The 5fφ level of C⁵⁺ beside an antiproton at R = 5 bohr

An electron in ℝ³ has H = −½Δ − 6/r_A + 1/r_B in atomic units, with A and B fixed 5 apart. In ξ = (r_A+r_B)/5 and η = (r_B−r_A)/5, 5fφ has axial angular momentum m = 3, one node in ξ and no node in η. We enclose the 5fφ eigenvalue E.

Bounds are rounded outwards (lower ones down, upper ones up). Gaps and percentages come from the printed numbers, unless stated otherwise.

At R = 0 the level is the 5f state of charge 5, at −1/2. At large R, 5fφ becomes A's n = 5 parabolic state with n₁ = 1, n₂ = 0, at −18/25.

With E = −(2/25)p², 2r_Ar_B(H−E) splits into
X = −∂(ξ²−1)∂ + 9/(ξ²−1) + p²(ξ²−1) − 25ξ on ξ > 1 and Y = −∂(1−η²)∂ + 9/(1−η²) + p²(1−η²) − 35η on |η| < 1.
Let α be X's second eigenvalue, and β Y's lowest. Both grow with p, and they cancel at the p of 5fφ. So any p and λ with α ≥ λ ≥ −β prove E ≥ −(2/25)p², and the reverse inequalities prove the reverse.

For a lower bound take p = 2.72 and λ = −4.7, and put ν = 25/2p = 625/136 and x = 5.44(ξ−1). Expand in Laguerre functions, f = x^(3/2) e^(−x/2) Σ cₖLₖ⁽³⁾(x), whose squared norms go as the binomials C(k+3,3). X is the diagonal 10.88(k+2) − ν(ν−1) − 25, plus D†D with D = x d/dx + x/2 − 489/136, minus 24.48/(x+10.88). D†D is a sum of squares that link neighbouring k. The last term is −9/4 plus more squares, since f²x/(x+10.88) is the minimum of (f−d)² + xd²/10.88 over a second series d with coefficients dₖ. Dropping the squares that reach k ≥ 3 can only lower X + 4.7. It leaves a diagonal tail ≥ 15.3 and this form, exact in the proof and rounded here:
−17.31c₀² − 25.74c₁² + 44.46c₂² + (2.096c₀ + 4c₁)² + 4(1.096c₁ + 5c₂)² + 2.25(c₀ − d₀)² + 9(c₁ − d₁)² + 22.5(c₂ − d₂)² + 0.8272(d₀ − d₁)² + 4.136(d₁ − d₂)².
Gaussian elimination, here and below on the exact form, gives the pivots 3.08 (d₀), −12.3 (c₀), 13.8 (d₁), 3.34 (c₁), 23.0 (d₂), 22.4 (c₂). Each negative one counts an eigenvalue under λ, and with one negative pivot, α ≥ −4.7.

On series Σ (2l+1)uₗPₗ⁽³⁾(η) of associated Legendre functions, Y − 4.7 has the form Σ C(l+3,6)[(2l+1)(l²+l−39.7)uₗ² + 35(l+4)(uₗ−uₗ₊₁)² + 7.3984(l+4)(l+5)(uₗ−uₗ₊₂)²/(2l+3)]. Dropping the squares that reach l ≥ 9 leaves a tail ≥ 50.3 and this symmetric 6×6 band matrix:
l | diagonal | to l+1 | to l+2 | pivot
3 | 97.13 | −245 | −46.03 | 97.1
4 | 1303 | −1960 | −339.0 | 685
5 | 9273 | −8820 | −1434 | 2958
6 | 45628 | −29400 | −4557 | 12674
7 | 163029 | −80850 | – | 70183
8 | 339092 | – | – | 213849
With no negative pivot, β ≥ 4.7 and E ≥ −(2/25)(2.72)² ≥ −0.5919.

For an upper bound keep every square, but set the coefficients with k ≥ 3 or l ≥ 9 to zero, which can only raise α and β. At p = 2.7, λ = −5 and ν = 125/27, X + 5 gives
−17.45c₀² − 26.62c₁² + 41.46c₂² + (2.130c₀ + 4c₁)² + 4(1.130c₁ + 5c₂)² + 10(0.1296c₂)² + 2.25(c₀ − d₀)² + 9(c₁ − d₁)² + 22.5(c₂ − d₂)² + 0.8333(d₀ − d₁)² + 4.167(d₁ − d₂)² + 12.5d₂²,
with pivots 3.08 (d₀), −12.3 (c₀), 13.8 (d₁), 2.95 (c₁), 35.2 (d₂), −8.65 (c₂), so α < −5. Y − 5 gives Σ C(l+3,6)[(2l+1)(l²+l−40)uₗ² + 35(l+4)(uₗ−uₗ₊₁)² + 7.29(l+4)(l+5)(uₗ−uₗ₊₂)²/(2l+3)], which is about −66165 at (u₃, u₄, u₅, u₆, u₇, u₈) = (200, 75, 23, 6, 1, 0). So β < 5 and E < −0.5832.

Keeping N Laguerre and L Legendre terms, and tuning p, gives these bounds on E. The spreads are the distances between the two bounds on α, and on β, at the true p.
N | L | α spread | β spread | lower | upper | gap/(−E) | time
0 | 0 | – | – | −1.68 | none | – | 6 ms
3 | 2 | 0.0007 | 26 | −1.18 | −0.51 | 114% | 8 ms
3 | 4 | 0.0007 | 5 | −0.683 | −0.581 | 17% | 8 ms
3 | 6 | 0.0007 | 0.05 | −0.58687 | −0.58592 | 0.16% | 7 ms
3 | 8 | 0.0007 | 0.0002 | −0.585992 | −0.585975 | 0.0029% | 7 ms
4 | 10 | 6×10⁻⁶ | 3×10⁻⁷ | −0.58598060 | −0.58598048 | 2.0×10⁻⁵% | 8 ms
5 | 10 | 2×10⁻⁷ | 3×10⁻⁷ | −0.5859805390 | −0.5859805312 | 1.3×10⁻⁶% | 9 ms
The first row, with no squares, solves 12p + 12.5/p − 156.25/p² = 50.25. With long cuts but one whole group of squares omitted, the bound is −1.03 without 35(1−η) (76% too low), −0.689 without p²(1−η²) (18% too low), −0.681 without D†D (16% too low) and −0.599 without the differences of the dₖ (2.2% too low).

Uncertified, the eigenfunctions of X and Y for 5fφ have ⟨ξ⟩ = 2.099, ⟨ξ²⟩ = 5.025, ⟨η⟩ = 0.574 and ⟨η²⟩ = 0.370. So ⟨1/r_A⟩ = (2/5)(2.099 + 0.574)/(5.025 − 0.370) = 0.230, ⟨1/r_B⟩ = (2/5)(2.099 − 0.574)/(5.025 − 0.370) = 0.131. Their unrounded values give ⟨−½Δ⟩ = 0.661 and, by the virial theorem, dE/dR = −0.015.

Changing the number of ξ nodes from 1, cuts that reach a gap of 0.01% before rounding give:
level | ξ, η nodes | p | N | L | E
4fφ | 0, 0 | 3.4 | 2 | 8 | [−0.95002, −0.94997]
5fφ | 1, 0 | 2.7 | 3 | 8 | [−0.58600, −0.58597]
6fφ | 2, 0 | 2.2 | 4 | 7 | [−0.39648, −0.39644]
7fφ | 3, 0 | 1.9 | 7 | 7 | [−0.28579, −0.28578]
8fφ | 4, 0 | 1.6 | 10 | 7 | [−0.21569, −0.21568]
Written as −25/(2(n−δ)²), their midpoints have the quantum defects δ ≈ 0.373, 0.381, 0.385, 0.386 and 0.387.